Whole electrons as constraints: triplet Ge₂ as its bond stretches, (8e, 8o)

The bond length is set to r = 2.38, 4.8, 6 and 7.6 Å. At each point H is the Coulomb Hamiltonian of 8 electrons in the 8 active orbitals of a ³B₂u CASSCF/cc-pVDZ solution, with 28 inner orbitals (7 ag, 1 b₁g, 3 b₂g, 3 b₃g, 1 au, 7 b₁u, 3 b₂u, 3 b₃u) kept full. This finite model is defined by its integrals in double precision, and its lower bounds say nothing about the continuum.

The active orbitals are rotated to diagonalize their Löwdin population on one side of the bond, A (Ge1), assigned to A if that exceeds ½, and made natural within each side. At 7.6 Å, A has orbitals 1, 2, 3 and 4 of these (D2h labels; each is a mixture of the two symmetries shown):
1 (ag/b₁u): Ge1 4sσ
2 (b₂g/b₃u): Ge1 4pπ
3 (ag/b₁u): Ge1 4pσ
4 (b₃g/b₂u): Ge1 4pπ
5 (ag/b₁u): Ge2 4sσ
6 (b₂g/b₃u): Ge2 4pπ
7 (ag/b₁u): Ge2 4pσ
8 (b₃g/b₂u): Ge2 4pπ

E(r) is H's lowest triplet eigenvalue, in millihartree (mEh) from −4150.682 hartree, and the stretching energy is E(7.6 Å) − E(2.38 Å). Do the density-matrix lower bounds share out fractions of an electron, and what does it buy to forbid that?

Energy bounds are rounded outwards (lower ones down, upper ones up). The gaps and percentages that follow come from the printed numbers.

⟨H⟩ is linear in the one- and two-electron density matrices (the moments), so its minimum under conditions that every state obeys is a lower bound, here certified in interval arithmetic. The minimizing moments are called the optimum. With annihilators a, occupations n = a†a and their total N, ⟨B†B⟩ ≥ 0 for any linear combination B of monomials aa (D), a†a† (Q) or a†a (G). For aaa (T1) or a†aa (T2), the three-electron terms cancel in ⟨B†B + BB†⟩ ≥ 0. With S_z = S = 1, the sum rules are ⟨X(N↑ − 5)⟩ = ⟨X(N↓ − 3)⟩ = ⟨XS₊⟩ = 0 for X = 1 or a†a.

A count K, meaning a sum of occupations with integer coefficients, has integer eigenvalues, so ⟨(K − j)(K − j − 1)⟩ ≥ 0 for every whole j. This cut is linear in the moments. It says that if ⟨K⟩ has the fractional part f, then K's variance is at least f(1 − f), where G only asks for 0.

Full CI gives a numerically exact trial state Ψ, and a stretching energy of 86.762 mEh. Each lower bound below is followed by its gap to the trial energy, as a share of that. N_A counts the active electrons on A, and is listed by its mean and variance (rounded and uncertified).
r | E ≤ | N_A in Ψ | E ≥ by DQG | its N_A | E ≥ by DQG+T1+T2 | its N_A
2.38 Å | 0.24 | 4.000, 0.605 | −26.3 (31%) | 4.000, 0.520 | −2.02 (2.6%) | 4.000, 0.586
4.8 Å | 85.416 | 4.000, 0.009 | 72.74 (15%) | 4.000, 0.018 | 84.702 (0.82%) | 4.000, 0.015
6 Å | 86.645 | 4.000, 0.001 | 76.86 (11%) | 4.000, 0.001 | 86.585 (0.069%) | 4.000, 0.001
7.6 Å | 87.002 | 4.000, 0.000 | 77.79 (11%) | 4.000, 0.000 | 86.989 (0.015%) | 4.000, 0.000
At 7.6 Å neither optimum clearly breaks the cut for N_A, but other counts can still be too sharp.

At 7.6 Å, Ψ has the leading weights |21012110⟩ 0.486, |21102101⟩ 0.486, |01122101⟩ 0.0072, |21010112⟩ 0.0072 (digits are occupations), and the mean occupations 1.97, 1.00, 0.51, 0.51, 1.97, 1.00, 0.51, 0.51. The DQG optimum has 1.94, 0.96, 0.55, 0.55, 1.94, 0.96, 0.55, 0.55. Another triplet lies within 1 mEh of Ψ, so a difference in occupations need not be an error. A search over coefficients 0 and ±1 now adds, at first one at a time, cuts that are violated by over 0.001 (n with no arrow counts both spins). Each line describes the optimum under the cuts above it, only the first few are shown, and a sum marked ≈ was taken before rounding. From DQG, each line's cut is the best of up to six tried.

From DQG, where E ≥ 77.79:
K = n₁↑ + n₅↓ + n₆↑ + n₇↑ + n₈↑ − n₅↑ has the mean 2.500 and the variance 0.184, below 0.500×0.500 = 0.250 (in Ψ, 2.500 and 0.279). Imposing ⟨(K − 2)(K − 3)⟩ ≥ 0 gives E ≥ 77.87, with 0.9% of the gap closed.
K = n₁↓ + n₃ + n₇ − n₂ − n₆ has the mean 0.155 and the variance 0.075, below 0.155×0.845 = 0.131 (in Ψ, 0.015 and 0.043). Imposing ⟨K(K − 1)⟩ ≥ 0 gains next to nothing.
K = n₁↓ + n₃ + n₇ has the mean 2.073 and the variance 0.034, below 0.073×0.927 = 0.068 (in Ψ, 2.015 and 0.043). Imposing ⟨(K − 2)(K − 3)⟩ ≥ 0 gains next to nothing.
K = n₁↓ + n₂↑ + n₃↑ + n₄↑ + n₅↑ + n₆↑ + n₇↑ + n₈↑ − n₁↑ − n₂↓ − n₃↓ − n₄↓ has the mean 3.500 and the variance 0.214, below 0.500×0.500 = 0.250 (in Ψ, 3.500 and 0.250). Imposing ⟨(K − 3)(K − 4)⟩ ≥ 0 gives E ≥ 77.91, with 1.3% of the gap closed so far.

At 4.8 Å, the orbitals are 1 [Ge1 4sσ, ag/b₁u], 2 [Ge1 4pπ, b₂g/b₃u], 3 [Ge1 4pσ, ag/b₁u], 4 [Ge1 4pπ, b₃g/b₂u], 5 [Ge2 4sσ, ag/b₁u], 6 [Ge2 4pπ, b₂g/b₃u], 7 [Ge2 4pσ, ag/b₁u] and 8 [Ge2 4pπ, b₃g/b₂u], with the first 4 on A. Ψ has the leading weights |21012110⟩ 0.481, |21102101⟩ 0.481, |01212110⟩ 0.0070, |21100121⟩ 0.0070, and the mean occupations 1.97, 1.00, 0.51, 0.51, 1.97, 1.00, 0.51, 0.51. The DQG optimum has 1.93, 0.75, 0.67, 0.65, 1.93, 0.75, 0.67, 0.65. Another triplet lies within 1 mEh of Ψ, so a difference in occupations need not be an error.

From DQG, where E ≥ 72.74:
K = n₁↓ + n₂ + n₆ has the mean 0.967 + 0.749 + 0.749 ≈ 2.464 and, from its terms' variances and covariances, the variance 0.032 + 0.194 + 0.194 + 2(−0.015 − 0.011 − 0.155) ≈ 0.056, below 0.464×0.536 = 0.249 (in Ψ, 2.985 and 0.015). Imposing ⟨(K − 2)(K − 3)⟩ ≥ 0 gives E ≥ 72.79, with 0.4% of the gap closed.
K = n₁↑ + n₃↑ + n₇↑ − n₅↑ − n₆↓ − n₈↓ has the mean 0.620 and the variance 0.150, below 0.620×0.380 = 0.236 (in Ψ, 0.389 and 0.271). Imposing ⟨K(K − 1)⟩ ≥ 0 gives E ≥ 72.82, with 0.6% of the gap closed so far.
K = n₁ + n₂ + n₄ + n₅↓ + n₆↑ + n₈↑ − n₅↑ has the mean 4.387 and the variance 0.143, below 0.387×0.613 = 0.237 (in Ψ, 4.611 and 0.271). Imposing ⟨(K − 4)(K − 5)⟩ ≥ 0 gives E ≥ 72.86, with 0.9% of the gap closed so far.
K = n₁ + n₃↓ + n₄ + n₈ has the mean 3.401 and the variance 0.149, below 0.401×0.599 = 0.240 (in Ψ, 3.126 and 0.139). Imposing ⟨(K − 3)(K − 4)⟩ ≥ 0 gains next to nothing.
K = n₁↓ + n₂ + n₄ has the mean 2.381 and the variance 0.197, below 0.381×0.619 = 0.236 (in Ψ, 2.500 and 0.251). Imposing ⟨(K − 2)(K − 3)⟩ ≥ 0 gives E ≥ 73.03, with 2.3% of the gap closed so far.

From DQG+T1+T2, where E ≥ 84.702:
K = n₂ + n₆ has the mean 1.693 and the variance 0.183, below 0.693×0.307 = 0.213 (in Ψ, 2.000 and 0.000). Imposing ⟨(K − 1)(K − 2)⟩ ≥ 0 gives E ≥ 84.712, with 1.4% of the gap closed.
K = n₂↓ + n₆↓ − n₃↑ − n₇↑ has the mean −0.479 and the variance 0.239, below 0.521×0.479 = 0.250 (in Ψ, −0.257 and 0.198). Imposing ⟨K(K + 1)⟩ ≥ 0 gains next to nothing.

The lower bounds after up to 113 such cuts each (at most 12 a round), with the share of each gap that the cut for N_A alone closes, and that all of them close (– if the search found none violated by over 0.001 at the start, or there was no gap):
r | DQG and cuts | N_A alone | all cuts | DQG+T1+T2 and cuts | N_A alone | all cuts
2.38 Å | −26.2 (30%) | – | 0.4% | −2.02 (2.6%) | – | –
4.8 Å | 73.92 (13%) | – | 9.3% | 84.729 (0.79%) | – | 3.8%
6 Å | 78.30 (9.6%) | – | 15% | 86.586 (0.068%) | – | 1.7%
7.6 Å | 79.23 (9.0%) | – | 16% | 86.989 (0.015%) | – | 0%

At 7.6 Å, DQG with cuts (98 s, the whole search included) is still looser than DQG+T1+T2 without (26 s). In this orbital space the stretching energy is at least 77.79 − 0.24 = 77.55 mEh by DQG, and at least 86.989 − 0.24 = 86.749 by DQG+T1+T2 and cuts.